A strict-correlation bound on the ground state of three electrons hopping on 9 sites of a honeycomb lattice

A finite lattice model has three spin-polarized electrons, at most one per site. Along two unit vectors at 60°, the sites are A (0,0), B (1,0), C (3,0), D (1,1), E (2,1), F (0,2), G (2,2), H (0,3), J (1,3):

  A B   C
     D E
    F   G
     H J

The softened Coulomb pair energy 200/√(r² + 1) is rounded to w = 141, 100, 89, 71, 63, 55, 53 at squared distances r² = 1, 3, 4, 7, 9, 12, 13. A trap 42r² around D gives the rounded site energies v = A 126, B 42, C 126, D 0, E 42, F 42, G 126, H 126, J 168. With n_i counting the particles on site i, the Hamiltonian is Ĥ = T + Σ v_i n_i + W, where W is the total repulsion and T hops with amplitude −t = −50 along the bonds AB, BD, CE, DE, DF, EG, FH, GJ, HJ. E₀ is its lowest eigenvalue.

Bounds are rounded outwards (lower ones down, upper ones up). Gaps come from the printed numbers.

The pair energies are
    B  C   D   E   F   G   H   J
A 141 63 100  71  89  55  63  53
B     89 141 100 100  71  71  63
C        100 141  71 100  63  71
D            141 141 100 100  89
E                100 141  89 100
F                     89 141 100
G                        100 141
H                            141

Upper bounds. Without hopping, the best configuration (list of occupied sites) is BEF, with repulsion 100 + 100 + 100 = 300 and site energy 126, so E₀ ≤ 426. A trial vector from diagonalizing 84 states gives E₀ ≤ 254.61, with ⟨n⟩ = A 0.21, B 0.64, C 0.16, D 0.32, E 0.61, F 0.60, G 0.16, H 0.27, J 0.04 (rounding makes them total 3.01). Gaps are relative to the 171.39 that hopping gains.

Lower bounds. For any potential u, Ĥ = (T + Σ (v_i + u_i) n_i) + (W − Σ u_i n_i). The first part describes free fermions, and is at least the sum of its lowest filled levels, which are rounded down here. The second is classical, and is at least its minimum over the 84 configurations.
1. Take u = 0. The filled levels sum to −75.39 + 6.36 + 16.76 = −52.27. The classical minimum is 187, at ACJ. So E₀ ≥ 134.73 (gap 70%).
2. Take u = −v, which leaves bare hopping. The filled levels sum to −111.08 − 70.72 − 62.00 = −243.80. The classical minimum is 300 + 126 = 426, at BEF. So E₀ ≥ 182.20 (gap 42%).
3. Take the mean field of the trial occupations, Σ_{j≠i} w_ij ⟨n_j⟩, rounded and shifted: u = (14, 0, 24, 101, 14, 13, 34, 18, 30). The filled levels sum to −27.89 + 19.18 + 27.88 = 19.17. The classical minimum is 242 − 145 = 97, at ADJ. So E₀ ≥ 116.17 (gap 81%).
4. Maximize over u, which is Kohn–Sham theory with the strictly correlated functional, and round: u = (0, 40, 1, 97, 55, 62, 15, 22, 2). The filled levels sum to −6.15 + 43.29 + 60.56 = 97.70. The classical minimum is 255 − 112 = 143, at ADG (tied with ADJ, AEF, BEF, BEH, BFG and CDH). So E₀ ≥ 240.70 (gap 8.1%).

Before u is rounded, mixtures of the free ground states and of the classical minima share one density, A 0.20, B 0.62, C 0.18, D 0.38, E 0.59, F 0.55, G 0.16, H 0.26, J 0.07 (uncertified; rounding makes them total 3.01). The determinant of the filled levels is itself a trial state, with energy at most 257.2. The gap of 13.91 has two sources: the trial vector lies 1.94 above step 4's sum of levels and 11.97 above its classical minimum. Eight of the vector's likeliest configurations are
configuration | repulsion W | Σu | W − Σu above its minimum | probability
BEF | 100 + 100 + 100 = 300 | 157 | 0 | 0.236
BEH | 100 + 71 + 89 = 260 | 117 | 0 | 0.101
AEF | 71 + 89 + 100 = 260 | 117 | 0 | 0.074
BFG | 100 + 71 + 89 = 260 | 117 | 0 | 0.061
BCF | 89 + 100 + 71 = 260 | 103 | 14 | 0.054
DEF | 141 + 141 + 100 = 382 | 214 | 25 | 0.048
BDE | 141 + 100 + 141 = 382 | 192 | 47 | 0.041
DEH | 141 + 100 + 89 = 330 | 174 | 13 | 0.031

Changing the hopping, with u optimized anew and each gap relative to that hopping's gain:
t | E₀ ≥, with u = 0 | E₀ ≥, best u | E₀ ≤ | gap
3 | 270.0 | 423.75 | 424.53 | 53%
8 | 264.7 | 412.38 | 416.22 | 39%
30 | 208.0 | 328.33 | 339.93 | 13%
50 | 134.7 | 240.70 | 254.61 | 8.1%
80 | 8.4 | 103.56 | 118.78 | 5.0%
300 | −1036.0 | −953.28 | −935.55 | 1.3%